Choosing moments to bound the energy of a C₁₁H₁₁ cation with one hexagon in the Pariser–Parr–Pople model

The neutral parent is C₁₁H₁₁, with the SMILES [CH2]C=Cc1ccc(C=C)cc1. Its 11 carbons, numbered in that order, have one π orbital each, and the 11 bonds are 1–2–…–9, 10–11, 4–11 and 7–10. The Hamiltonian is H = −t Σ hᵢⱼ + U Σ nᵢ↑nᵢ↓ + Σ Vᵢⱼ(nᵢ − 1)(nⱼ − 1), where hᵢⱼ = Σσ (c†ᵢσ cⱼσ + h.c.) hops along a bond. Here t = 2.4 eV and U = 11.26 eV. The geometry is idealized as flat, with bonds of 1.4 Å, regular rings, radial bonds from the rings and 120° angles in the chains; 1–2–3–4, 2–3–4–5 and 10–7–8–9 are trans. The last sum has each pair of atoms once. At r Å apart, Vᵢⱼ is Ohno's form U/√(1 + (Ur/14.4)²) rounded to 0.01 eV, which at the shortest distances gives 7.59 eV at 1.40 Å, 5.25 eV at 2.425 Å and 4.68 eV at 2.80 Å.

E₀ is the lowest energy of this finite lattice model with 10 π electrons. Which of 11 families of constraints raise a lower bound on it most?

Bounds are rounded outwards (lower ones down, upper ones up), and in the table of candidates, shares between 1.5% and 2% are rounded down. Unless stated otherwise, gaps and percentages come from the printed numbers.

The Hückel levels are ±5.3318, ±4.1569, ±2.9758, ±2.4000, ±1.7425 and 0 eV, so 10 free electrons close a shell below a gap of 1.7425 eV, at a total of −33.21 eV. With the interaction, the best determinant found gives E₀ ≤ −24.880 eV, and a Lanczos vector of spin 0 over 213,444 determinants gives E₀ ≤ −26.350 eV. Their difference, 1.470 eV, serves as the correlation energy.

A ground state makes the matrix ⟨A†B⟩ positive semidefinite for A, B in any list of operators, and has ⟨A†(Σnᵢ − 10)⟩ = 0, so the least ⟨H⟩ under these conditions is a lower bound. The first list has 1, cᵢσ, nᵢ, nᵢ↑nᵢ↓, cᵢ↑cᵢ↓, the spins Sᵢ and their adjoints. Averaging over spin rotations leaves 407 unknown moments, and the bound is −34.943 eV. No state has the optimal moments found. They make atom 5 empty, single and double with probabilities p₀ = 0.044, p₁ = 0.956 and p₂ = 0.000, for which Cauchy–Schwarz limits √(⟨h₄₅⟩² + ⟨h₅₆⟩²) to √(8p₁)(√p₀ + √p₂) = 0.58, yet they have √(1.006² + 1.492²) = 1.80.

At atom 4 the equations of motion are
  [c₄↑, H] = −2.4c₃↑ − 2.4c₅↑ − 2.4c₁₁↑ + 11.26n₄↓c₄↑ + φc₄↑,
  [n₄↓c₄↑, H] = 11.26n₄↓c₄↑ + φn₄↓c₄↑ − 2.4(n₄↓c₃↑ − S⁻₄c₃↓ + c†₃↓c₄↑c₄↓) − 2.4(n₄↓c₅↑ − S⁻₄c₅↓ + c†₅↓c₄↑c₄↓) − 2.4(n₄↓c₁₁↑ − S⁻₄c₁₁↓ + c†₁₁↓c₄↑c₄↓),
where φ = 7.59(n₃ − 1) + 7.59(n₅ − 1) + 7.59(n₁₁ − 1) + 5.25(n₂ − 1) + … is the potential of the other atoms.
They suggest some of these 11 candidates, each taken together with adjoints, spin-rotated images and i ↔ j:
- Hubbard operators: nᵢ↓cᵢ↑ on the 11 atoms
- hops: Σσ c†ᵢσ cⱼσ on the 11 bonds
- singlet pairs: cᵢ↑cⱼ↓ − cᵢ↓cⱼ↑ on the 11 bonds
- spin-dressed electrons: Sᶻᵢcⱼ↑ + S⁻ᵢcⱼ↓ on the 11 bonds
- pair-dressed holes: c†ⱼ↓cᵢ↑cᵢ↓ on the 11 bonds
- spin twists: Sᵢ×Sⱼ on the 11 bonds
- spin-dressed Hubbard operators: Sᶻᵢ(nⱼ↓ − ½)cⱼ↑ + S⁻ᵢ(nⱼ↑ − ½)cⱼ↓ on the 11 bonds
- distant spin dressings: Sᶻᵢcₖ↑ + S⁻ᵢcₖ↓ on the 13 pairs i, k two bonds apart
- distant hops: c†ᵢσ cₖσ′ on the 13 pairs i, k two bonds apart
- two-site density matrices: ρ ⪰ 0 on the 11 bonds
- three-site density matrices: ρ ⪰ 0 on the 13 connected triples

Each round tries every candidate left. The table gives the share of the remaining gap that it closes, and the best is kept. A row ends when its family is kept, and too large means over 3500 moments. We stop after five rounds. Figures for sets whose bounds aren't printed use unrounded values.

candidate | round 1 | round 2 | round 3 | round 4 | round 5
Hubbard operators | 45% | 22% | 24% | 8% | 9%
hops | 35% | 42%
singlet pairs | 21% | 5% | 1% | 1% | 0.1%
spin-dressed electrons | 0% | 26% | 47%
pair-dressed holes | 31% | 15% | 17% | 17%
spin twists | 0% | 0% | 4% | 0% | 0%
spin-dressed Hubbard operators | 0% | 9% | 13% | 8% | too large
distant spin dressings | 0% | 6% | 10% | 7% | too large
distant hops | 1.9% | 4% | 18% | 10% | 11%
two-site density matrices | 30% | 0% | 0% | 0% | 0%
three-site density matrices | 60%

round | added | moments | largest block | seconds for the kept set | E₀ ≥ | gap/correlation energy
1 | three-site density matrices | 1363 | 22 | 3.1 | −29.769 | 233%
2 | hops | 1593 | 44 | 4.3 | −28.343 | 136%
3 | spin-dressed electrons | 1907 | 44 | 6.2 | −27.406 | 72%
4 | pair-dressed holes | 2557 | 55 | 10 | −27.223 | 59%
5 | distant hops | 3287 | 70 | 17 | −27.123 | 53%

The spin-dressed electrons work together with the three-site density matrices: they raise the bound by under 0.001 eV in round 1, but by 0.876 eV in round 2. Once the three-site density matrices are in, the gain from Hubbard operators falls from 3.907 eV to 0.736 eV. Leaving one family out of the final set multiplies its gap by 1.45 (three-site density matrices), 3.0 (hops), 1.85 (spin-dressed electrons), 1.23 (pair-dressed holes) and 1.13 (distant hops).

Here are some uncertified moments of the optima found, beside the trial state's.

moment | round 1 | round 2 | round 5 | trial state
⟨n₁⟩ | 0.737 | 0.761 | 0.751 | 0.730
⟨n₂⟩ | 0.984 | 0.996 | 1.013 | 1.038
⟨n₃⟩ | 0.802 | 0.805 | 0.776 | 0.706
⟨n₄⟩ | 0.974 | 0.992 | 1.005 | 1.050
⟨n₅⟩ | 0.952 | 0.920 | 0.906 | 0.891
⟨n₆⟩ | 0.957 | 0.966 | 0.971 | 0.992
⟨n₇⟩ | 0.920 | 0.884 | 0.872 | 0.850
⟨n₁↑n₁↓⟩ | 0.057 | 0.057 | 0.060 | 0.062
⟨n₂↑n₂↓⟩ | 0.200 | 0.202 | 0.212 | 0.227
⟨n₃↑n₃↓⟩ | 0.098 | 0.103 | 0.104 | 0.092
⟨n₄↑n₄↓⟩ | 0.134 | 0.187 | 0.228 | 0.251
⟨n₅↑n₅↓⟩ | 0.131 | 0.123 | 0.143 | 0.152
⟨n₆↑n₆↓⟩ | 0.135 | 0.145 | 0.179 | 0.201
⟨n₇↑n₇↓⟩ | 0.104 | 0.135 | 0.161 | 0.150
⟨h₁₂⟩ | 1.474 | 1.475 | 1.511 | 1.576
⟨h₂₃⟩ | 1.168 | 1.142 | 1.095 | 1.032
⟨h₃₄⟩ | 1.223 | 1.237 | 1.175 | 1.203
⟨h₄₅⟩ | 1.067 | 1.071 | 0.996 | 0.969
⟨h₄,₁₁⟩ | 1.060 | 1.085 | 1.002 | 0.967
⟨h₅₆⟩ | 1.414 | 1.371 | 1.408 | 1.437
⟨h₆₇⟩ | 1.121 | 1.112 | 1.068 | 1.084
⟨S₁·S₂⟩ | −0.295 | −0.310 | −0.317 | −0.333
⟨S₂·S₃⟩ | −0.181 | −0.183 | −0.161 | −0.124
⟨S₃·S₄⟩ | −0.235 | −0.266 | −0.174 | −0.169
⟨S₄·S₅⟩ | −0.220 | −0.251 | −0.141 | −0.114
⟨S₄·S₁₁⟩ | −0.220 | −0.254 | −0.141 | −0.113
⟨S₅·S₆⟩ | −0.330 | −0.329 | −0.296 | −0.271

With the multipliers checked in interval arithmetic, the families kept give −27.123 ≤ E₀ ≤ −26.350 eV. For the plain Hubbard model on the same graph, in units of t, here is the bracket with the first list and Hubbard operators, and the share of it that one more family closes.

model | Hubbard, U = 1t | Hubbard, U = 2t | Hubbard, U = 4t
E₀ ≤ | −11.729 | −10.013 | −7.611
E₀ ≥ | −11.891 | −10.525 | −8.733
hops | 0% | 0% | 0%
singlet pairs | 0% | 0% | 0%
spin-dressed electrons | 58% | 56% | 51%
pair-dressed holes | 12% | 7% | 5%
spin twists | 0% | 0% | 0%
spin-dressed Hubbard operators | 13% | 11% | 10%
distant spin dressings | 43% | 37% | 29%
distant hops | 0% | 0% | 0%
two-site density matrices | 4% | 4% | 8%
three-site density matrices | 36% | 42% | 46%